N-representability conditions beyond T1 and T2: 8 electrons in 6 orbitals of triplet formic anhydride

Triplet formic anhydride (C₂H₂O₃, SMILES O=COC=O, with its heavy atoms numbered from the left). It lies in the yz plane. Bond lengths in Å: C4–O5 1.25. We keep 8 electrons in 6 atom-centred combinations of ROHF/6-31G* orbitals of the triplet, and freeze the other 30. They are 1 = sp(C4→O5), 2 = sp(O5→C4), 3 = sp(O5), 4 = px(C4), 5 = px(O5), 6 = p(O5).

H = Σ h_pq E_pq + ½ Σ (pq|rs)(E_pq E_rs − δ_qr E_ps), where E_pq = a_p†a_q + b_p†b_q, and a and b annihilate up and down electrons. Our bounds are for this finite model, defined by these rounded integrals, with h_pq = h_qp, (pq|rs) = (qp|rs) = (rs|pq) and all others zero. Repulsion integrals under 4 were replaced by their mean field. All energies are in millihartree.
h11 = −3793, h22 = −5695, h33 = −5234, h44 = −2966, h55 = −5010, h66 = −4865, h12 = −702, h13 = −149, h16 = 22, h23 = −306, h26 = −14, h36 = 8, h45 = −207
(11|11) = 796, (11|22) = 604, (11|33) = 402, (11|44) = 573, (11|55) = 464, (11|66) = 458, (22|22) = 1121, (22|33) = 706, (22|44) = 408, (22|55) = 814, (22|66) = 791, (33|33) = 893, (33|44) = 301, (33|55) = 745, (33|66) = 716, (44|44) = 554, (44|55) = 346, (44|66) = 340, (55|55) = 804, (55|66) = 699, (66|66) = 750
(12|12) = 21, (13|13) = 20, (14|14) = 61, (15|15) = 8, (16|16) = 9, (23|23) = 30, (25|25) = 92, (26|26) = 90, (35|35) = 115, (36|36) = 105, (45|45) = 5, (56|56) = 38
(11|12) = 47, (11|13) = −73, (11|23) = 22, (11|36) = 7, (11|45) = 22, (22|12) = 24, (22|13) = −10, (22|16) = −6, (22|23) = 50, (22|26) = 7, (22|45) = 19, (33|12) = −18, (33|13) = 54, (33|16) = −7, (33|23) = −28, (33|26) = 15, (33|45) = −4, (44|12) = 13, (44|13) = −48, (44|23) = 17, (44|36) = 5, (44|45) = 7, (55|13) = 19, (55|16) = −6, (55|23) = 33, (55|26) = 5, (55|36) = −5, (55|45) = 8, (66|13) = 16, (66|16) = −6, (66|23) = 33, (66|36) = −9, (66|45) = 6
(12|13) = −10, (12|23) = 5, (12|45) = 7, (13|23) = −12, (13|45) = −4, (14|15) = 15, (14|24) = 4, (14|25) = 21, (14|34) = −10, (14|35) = 12, (15|25) = 9, (15|35) = 13, (16|26) = 8, (16|36) = 11, (23|36) = 7, (24|25) = 7, (24|35) = 4, (25|34) = −4, (25|35) = 60, (26|36) = 56, (34|35) = −9, (35|56) = −4

We want a narrow window on the energy E of the lowest triplet. What should we reach for if even the three-index conditions T1 and T2 aren't enough? The variational 2-RDM (two-electron reduced density matrix) lower bound, or bootstrap, is a semidefinite program. Its unknowns are the one- and two-body moments (expectation values), and it minimizes ⟨H⟩ under conditions that the true state meets. The moments that it finds, the minimizer, need not be those of any state. They can be taken real, and averaged over spin rotations and the changes of orbitals' signs that leave H unchanged. For an open shell, averaging over rotations makes the program smaller but the bound weaker. We start with the sum rules ⟨N⟩ = 8, ⟨E_pq N⟩ = 8⟨E_pq⟩ and ⟨S²⟩ = 2, and with ⟨O†O⟩ ≥ 0 for every O that removes two electrons (the P condition), adds two (Q) or moves one (G). Once we have added the three-index conditions, we set a target for the gap. At each step we try several further conditions, and keep the cheapest that meets the target, or else the cheapest that gains at least half as much as the best.

For orbital 1, say, α1 = a1†a1, β1 = b1†b1, α1′ = 1 − α1, n1 = E11, m1 = 2 − n1, q1 = n1 − 1, S1 is its spin, and s1 projects on single occupation. A configuration lists the number of electrons in each orbital. The upper bound comes from a trial state, here the lowest triplet eigenvector, at −22984.664. Its main configurations, with their weights rounded down, are 112121 44.1%, 022121 28.2%, 202121 9.9%, 022211 8.3%, 112211 7.8%, 202211 1.0%. Numbers are computed in floating point unless they are called proved. Proved bounds are rounded outwards. Unproved energies and gains can be off by 1 in their last digit, as we round them so that they add up. Working uses the printed numbers, an expectation value given without working uses the unrounded moments, and a 0 may be a small number rounded.

P, Q and G give −22991.256, which leaves a gap of 6.592. We show a few of the moments, rounded, in units of 10⁻⁴. We mostly pick ones that differ a lot from the trial state's, or that a test below depends on.
moment | meaning | trial state | minimizer
q6 | excess electrons in p(O5) | −8 | 170
s6 | p(O5) singly occupied | 9989 | 9812
S1·S2 | spin correlation of sp(C4→O5) and sp(O5→C4) | −3886 | −3952
S1·S4 | spin correlation of sp(C4→O5) and px(C4) | 89 | 225
S2·S6 | spin correlation of sp(O5→C4) and p(O5) | 151 | 289
E13 | an electron from sp(O5) to sp(C4→O5) | 25 | 42
E25² | a pair from px(O5) to sp(O5→C4) | −85 | −190
Against the trial state, the minimizer changes the terms of H that move no electrons by −8.23. Among the others, it saves most on moving an electron from sp(O5) to sp(C4→O5) (−1.18), then a pair from px(O5) to sp(O5→C4) (−0.97), then an electron from px(O5) to px(C4) (−0.88).

Erdahl's T1 condition is ⟨O†O + OO†⟩ ≥ 0 for any sum O of products of three annihilators. The three-body terms cancel. T2 is like T1, but for products of a creator followed by two annihilators. The negative eigenvalues of the whole T1 matrix, over spin orbitals, add up to −370 in those units, with most weight on products of the orbitals 124 (18%), 126 (14%), 244 (12%) and 122 (8%). Those of T2 add up to −1653, led by 1†12 (6%), 4†12 (5%), 5†12 (5%) and 2†12 (5%).

To find the numbered tests, we scan thousands of simple inequalities at the minimizer, and pick a few that it breaks, favouring short ones with a large estimated gain. For contrast, we sometimes add one that it meets.

(1) This tests the amplitude for moving two electrons from px(C4) and px(O5) to sp(C4→O5) and sp(O5→C4) with the T2 operators u = a4†a1a2, v = b1†a1b5 and w = b4†b1a2, writing (u,v) for ⟨u†v + vu†⟩.
(u,u) = ⟨α1α2α4′ + α1′α2′α4⟩ = ⟨¼ + ¼ q1q2 − ¼ q1q4 − ¼ q2q4 + ⅓ S1·S2 − ⅓ S1·S4 − ⅓ S2·S4⟩ = 2500 + ¼(−4682) − ¼(−807) − ¼(805) + ⅓(−3952) − ⅓(225) − ⅓(−186) ≈ −0.3, which is already impossible
(v,v) = ⟨α1β1′β5 + α1′β1β5′⟩ = ⟨½ s1 − ⅔ S1·S5⟩ = ½(5287) − ⅔(−44) ≈ 2673
(w,w) = ⟨β1α2β4′ + β1′α2′β4⟩ = ⟨¼ + ¼ q1q2 − ¼ q1q4 − ¼ q2q4 − ⅓ S1·S2 − ⅓ S1·S4 + ⅓ S2·S4⟩ = 2500 + ¼(−4682) − ¼(−807) − ¼(805) − ⅓(−3952) − ⅓(225) + ⅓(−186) ≈ 2510
(u,v) = ⟨a2†b1†b5a4⟩ = ⟨⅙ E14E25 + ⅓ E24E15⟩ = ⅙(184) + ⅓(218) ≈ 103
(u,w) = ⟨a1†b4†b1a4⟩ = ⟨−⅔ S1·S4⟩ = −⅔(225) = −150
(v,w) = 0
For O = 20u − v + w, (O,O) = 400(−0.3) + 2673 + 2510 − 40(103) + 40(−150) − 2(0) = −5057, which is impossible. The trial state gives 5805.

(2) This tests the spins and occupations of sp(C4→O5), sp(O5→C4) and px(C4) with the T1 operators u = a1a2b4, v = b1a2a4 and w = a1b2a4.
(u,u) = ⟨α1α2β4 + α1′α2′β4′⟩ = ⟨¼ + ¼ q1q2 + ¼ q1q4 + ¼ q2q4 + ⅓ S1·S2 − ⅓ S1·S4 − ⅓ S2·S4⟩ = 2500 + ¼(−4682) + ¼(−807) + ¼(805) + ⅓(−3952) − ⅓(225) − ⅓(−186) ≈ −1.3, which is already impossible
(v,v) = ⟨β1α2α4 + β1′α2′α4′⟩ = ⟨¼ + ¼ q1q2 + ¼ q1q4 + ¼ q2q4 − ⅓ S1·S2 − ⅓ S1·S4 + ⅓ S2·S4⟩ = 2500 + ¼(−4682) + ¼(−807) + ¼(805) − ⅓(−3952) − ⅓(225) + ⅓(−186) ≈ 2509
(w,w) = ⟨α1β2α4 + α1′β2′α4′⟩ = ⟨¼ + ¼ q1q2 + ¼ q1q4 + ¼ q2q4 − ⅓ S1·S2 + ⅓ S1·S4 − ⅓ S2·S4⟩ = 2500 + ¼(−4682) + ¼(−807) + ¼(805) − ⅓(−3952) + ⅓(225) − ⅓(−186) ≈ 2783
(u,v) = ⟨−a1†b4†b1a4⟩ = ⟨⅔ S1·S4⟩ = ⅔(225) = 150
(u,w) = ⟨−a2†b4†b2a4⟩ = ⟨⅔ S2·S4⟩ = ⅔(−186) = −124
(v,w) = ⟨−a1†b2†b1a2⟩ = ⟨⅔ S1·S2⟩ = ⅔(−3952) ≈ −2635
For O = 13u − 7v − 6w, (O,O) = 169(−1.3) + 49(2509) + 36(2783) − 182(150) − 156(−124) + 84(−2635) ≈ −6387, which is impossible. The trial state gives 3614.

T2′ extends T2 by letting each of its two squares add its own single annihilators, on any of the same orbitals, to O.
Adding all of T1, which costs 2695, leaves 2.482. Adding all of T2′ as well, which costs 30201, leaves 0.300.

Step 1. Together they give −22984.964, which leaves a gap of 0.300. We set a target of 0.01. The unit is now 10⁻⁵.
moment | meaning | trial state | minimizer
q6 | excess electrons in p(O5) | −75 | 283
s6 | p(O5) singly occupied | 99894 | 99537
m5q6 | holes in px(O5) times excess electrons in p(O5) | −3 | 296
E23 | an electron from sp(O5) to sp(O5→C4) | 279 | 310
E45 | an electron from px(O5) to px(C4) | 37169 | 37275
Against the trial state, the minimizer changes the terms of H that move no electrons by −0.260. Among the others, it saves most on moving an electron from px(O5) to px(C4) (−0.336), then an electron from sp(O5) to sp(O5→C4) (−0.178).

(3) While p(O5) holds one electron, the other orbitals have spin ½ or 3/2, to make 1 in all. Then S6·S = ½(S² + S6² − (S − S6)²) is 1 or −½. So S6·S ≤ s6.
⟨S6·S⟩ = ⟨¾ s6 + S1·S6 + S2·S6 + S3·S6 + S4·S6 + S5·S6⟩ = ¾(99537) + (−1596) + 1593 + (−21) + 20514 + 4322 ≈ 99465
⟨s6 − S6·S⟩ = 99537 − 99465 = 72, so it holds. The trial state gives 162.

We can ask that a few orbitals have a positive reduced density matrix, with only the electron numbers and spins that the other orbitals can complete. Its higher moments are new unknowns, shared with any other condition on those orbitals. Three-positivity is ⟨O†O⟩ ≥ 0 for every O with terms of degree one and three, with the three-body moments as new unknowns.
A condition's cost is its number of Lagrange multipliers: one for an equation or inequality, and r(r + 1)/2 for each spin block with r rows, which makes 2034 for P, Q and G. Its least eigenvalue is that of its matrix at the current minimizer, in the moments' units, with a row for each distinct product of operators. Its gain is the rise in the bound when we add it and solve again. A density matrix has a row for each allowed state. Higher moments are chosen to make the least eigenvalue as large as possible, even where kept conditions share them.
To search for good orbitals for a type and size of condition, we find its least eigenvalue on up to 20 sets, and try those where it is lowest. Other candidates may just take the orbitals of a numbered test.
condition | cost | least eigenvalue | gain
density matrix of {1,5,6} | 77 | −1.1 | 0.018
density matrix of {1,2,4,5} | 426 | −3.4 | 0.193
density matrix of {1,2,4,6} | 426 | −2.2 | 0.052
density matrix of {1,4,5,6} | 426 | −2.0 | 0.055
density matrices of all triples | 1540 | −1.2 | 0.035
three-positivity on {1,3,4,5} | 5732 | −5.6 | 0.018
three-positivity on {1,2,3,4,5} | 21330 | −13 | 0.175
three-positivity on {1,2,3,4,6} | 21330 | −11 | 0.191
We keep the density matrix of {1,2,4,5}, and the gap falls to 0.107.

Step 2.
moment | meaning | trial state | minimizer
q6 | excess electrons in p(O5) | −75 | −6
s6 | p(O5) singly occupied | 99894 | 99823
m5q6 | holes in px(O5) times excess electrons in p(O5) | −3 | 60
E23 | an electron from sp(O5) to sp(O5→C4) | 279 | 289
E45 | an electron from px(O5) to px(C4) | 37169 | 37189

The Brillouin conditions are ⟨[H, E_pq]⟩ = 0, which holds in any eigenstate.
condition | cost | least eigenvalue | gain
Brillouin conditions | 15 | – | 0.000
density matrix of {1,5,6} | 77 | −1.1 | 0.009
density matrix of {1,2,5,6} | 426 | −0.57 | 0.017
density matrix of {1,4,5,6} | 426 | −0.63 | 0.012
density matrix of {2,4,5,6} | 426 | −0.60 | 0.012
three-positivity on {1,2,5,6} | 5732 | −4.5 | 0.012
three-positivity on {1,2,3,4,6} | 21330 | −3.5 | 0.062
three-positivity on {1,2,3,5,6} | 21330 | −4.9 | 0.062
three-positivity on {1,2,4,5,6} | 21330 | −5.1 | 0.017
We keep three-positivity on {1,2,3,4,6}, and the gap falls to 0.045.

Step 3.
moment | meaning | trial state | minimizer
q6 | excess electrons in p(O5) | −75 | −41
s6 | p(O5) singly occupied | 99894 | 99859
m5q6 | holes in px(O5) times excess electrons in p(O5) | −3 | 31
E23 | an electron from sp(O5) to sp(O5→C4) | 279 | 283
E45 | an electron from px(O5) to px(C4) | 37169 | 37181

condition | cost | least eigenvalue | gain
density matrix of {1,5,6} | 77 | −1.0 | 0.009
density matrix of {1,2,5,6} | 426 | −0.55 | 0.012
density matrix of {1,4,5,6} | 426 | −0.59 | 0.012
density matrix of {2,4,5,6} | 426 | −0.58 | 0.012
three-positivity on {1,2,5,6} | 5732 | −4.4 | 0.009
three-positivity on {1,2,3,5,6} | 21330 | −4.4 | 0.022
three-positivity on {1,2,4,5,6} | 21330 | −4.8 | 0.016
We keep the density matrix of {1,2,5,6}, and the gap falls to 0.033.

Step 4.
moment | meaning | trial state | minimizer
q6 | excess electrons in p(O5) | −75 | −49
s6 | p(O5) singly occupied | 99894 | 99867
m5q6 | holes in px(O5) times excess electrons in p(O5) | −3 | 22
E23 | an electron from sp(O5) to sp(O5→C4) | 279 | 281
E45 | an electron from px(O5) to px(C4) | 37169 | 37179
Against the trial state, the minimizer changes the terms of H that move no electrons by −0.036. Among the others, it saves most on moving an electron from px(O5) to px(C4) (−0.033), then an electron from sp(O5) to sp(O5→C4) (−0.024).

condition | cost | least eigenvalue | gain
density matrix of {1,3,6} | 77 | 0 | 0.000
density matrix of {1,3,4,5} | 426 | −0.14 | 0.016
density matrix of {1,4,5,6} | 426 | −0.14 | 0.002
density matrix of {2,4,5,6} | 426 | −0.13 | 0.001
three-positivity on {1,3,4,5} | 5732 | −0.13 | 0.012
three-positivity on {1,2,3,4,5} | 21330 | −2.3 | 0.025
three-positivity on {1,2,3,5,6} | 21330 | −0.62 | 0.013
three-positivity on {1,2,4,5,6} | 21330 | −1.2 | 0.005
The last addition has cut the gain of the density matrix of {1,4,5,6} from 0.012 to 0.002. We keep three-positivity on {1,2,3,4,5}, and the gap falls to 0.008.

These four additions cost 43512, and meet the target. Leaving out each addition in turn would lose 0.016, 0.019, 0.005 and 0.025. With our additions but without T2′, the gap would be 0.060. For the member of the multiplet with Sz = S, which S₊ annihilates, instead of the average over rotations, P, Q, G, T1 and T2′ alone would leave 0.000.

For the member of the multiplet with Sz = S, which S₊ annihilates, instead of the average over rotations, P, Q and G alone would cost 5772 and leave an energy gap of 0.268.

For the conditions that we kept, the Lagrange multipliers write H as a constant plus terms with nonnegative expectation values (a sum-of-squares certificate, too long to print). Rounding them and the trial state, checking in exact arithmetic and rounding the result outwards proves −22984.672 ≤ E ≤ −22984.663.
Evaluating the certificate in the trial state shows where the remaining gap is, rounded so as to add up: 0.004 in all of T2′, 0.002 in three-positivity on {1,2,3,4,6}, 0.001 in the density matrix of {1,2,5,6} and 0.001 in three-positivity on {1,2,3,4,5}. The other conditions have under 0.001 each.